Gap between bands 1 and 2 in the continuum model of graphene twisted by 1.25°

Write wave vectors in the basis of two unit moiré reciprocal vectors, the second 60° anticlockwise of the first, so that G has integer entries and K = (1/3, 1/3). In one valley and in meV, layer 1 has 375 σ·p with p = k + G + K, and layer 2 has 375 σ·p with p = k + G − K. Tunnelling from 2 to 1 is T = Σ (60 + 110 σ·n) exp(iq·r), over q = (−1/3, −1/3), (2/3, −1/3), (−1/3, 2/3), where n is q's direction turned anticlockwise by 90°. Number the bands in order as …, −1, 1, …, continuing from the bare cones. Bound Δ = min E₂(k) − max E₁(k).

Bounds, including those on ‖W‖ and |k| below, are rounded outwards (lower ones down, upper ones up). Percentages and bounds on Δ come from the printed numbers.

T is 60 times one sum of three phases on its diagonal, and 110 times two others off it, and the three sums' squared sizes add up to 9. So W, which is all of H but the kinetic term, has ‖W‖ ≤ 3√(60² + 110²) ≤ 376.

H has no lowest level, so a truncated matrix A gives no bound by itself. In the window |E| < 180, and for |k| ≤ 0.578, an omitted wave keeps a margin d = 375(|G ± K| − 0.578) − 376 − 180. If every d is positive, the omitted block of H − E has an inverse between ±1/d, even while W is being switched on. So by the Schur complement, with N states kept, bands 1 and 2 lie between levels N/2 + 1 and N/2 + 2 of A − R and the same levels of A + R, where R = Σ W|p⟩⟨p|W/d over the omitted states. A bound counts only if it falls inside the window. Where a coarse search puts the edges:

states | least d | E₁ at Γ, in A | certified | E₂ at (0, 1/12), in A | certified
24 | 375(√(7/3) − 0.578) − 556 ≈ −200 | 21.51 | no bound | 83.64 | no bound
48 | 375(√(13/3) − 0.578) − 556 ≈ 8 | 21.15 | not both in the window | 82.62 | not both in the window
108 | 375(√(25/3) − 0.578) − 556 ≈ 310 | 21.185 | [21.182, 21.188] | 82.590 | [82.587, 82.593]

In A, E₁ is too low with 48 states and too high with 24 states, and E₂ is too high with 24 or 48 states. Threefold rotations leave 1/3 of the zone, a polygon with corners Γ = (0, 0), M′ = (1/2, −1/2), M = (0, 1/2), K′ = (2/3, −1/3) and K = (1/3, 1/3).

k | bare cones | E₁ | E₂
Γ | 217, 217 | [21.1, 21.2] | [87.4, 87.5]
M′ | 108, 108 | [7.6, 7.7] | [142.0, 142.1]
K | 0, 217 | [−0.1, 0.1] | [150.1, 150.4]
K′ | 0, 217 | [−0.1, 0.1] | [150.1, 150.4]

A is affine in k. On a triangle, the top Ritz value of A + R in the centre's states up to band 1 is convex, and so greatest at a corner. Six triangles give E₁ ≤ 49.1:

corners | top Ritz value there
Γ, M, (1/6, 1/6) | 41.6, 24.9, 14.8
Γ, (1/3, −1/6), K | 49.1, 19.9, 33.5
Γ, M′, (1/3, −1/6) | 41.6, 24.9, 14.8
(1/6, 1/6), M, K | 15.8, 18.1, 7.3
(1/3, −1/6), M′, K′ | 15.8, 18.1, 7.3
(1/3, −1/6), K′, K | 18.4, 19.4, 35.7

For E₂, add to A − R a large multiple of the projector on the centre's states up to band 1. By its rank, the least eigenvalue is still at most the level that bounds E₂. That is concave, and so least at a corner. Six triangles give E₂ ≥ 50.1:

corners | least eigenvalue there
Γ, M, (1/6, 1/6) | 50.1, 120.7, 102.6
Γ, (1/3, −1/6), K | 50.1, 90.7, 122.0
Γ, M′, (1/3, −1/6) | 50.1, 120.7, 102.6
(1/6, 1/6), M, K | 101.4, 129.9, 145.2
(1/3, −1/6), M′, K′ | 101.4, 129.9, 145.2
(1/3, −1/6), K′, K | 100.7, 130.6, 112.4

Conversely, E₁ ≥ 21.182 at Γ and E₂ ≤ 82.508 at (0, 3/32), found by the bisection below, so Δ ≤ 61.326. The slack is the distance to that, as a share of its size. Now bisect the worst cell repeatedly, each half keeping its parent's bound if that is better.

triangles | max E₁ ≤ | min E₂ ≥ | Δ ≥ | slack | time
6 + 6 | 49.1 | 50.1 | 1.0 | 98% | 0.2 s
24 + 24 | 22.7 | 81.3 | 58.6 | 4.4% | 1.1 s
100 + 100 | 21.188 | 82.482 | 61.294 | 0.052% | 4.6 s

So 61.294 ≤ Δ ≤ 61.326 meV. Discarding the cells whose bounds rule them out puts the maximum within 0.063 of Γ and the minimum within 0.055 of (0, 3/32), up to symmetry.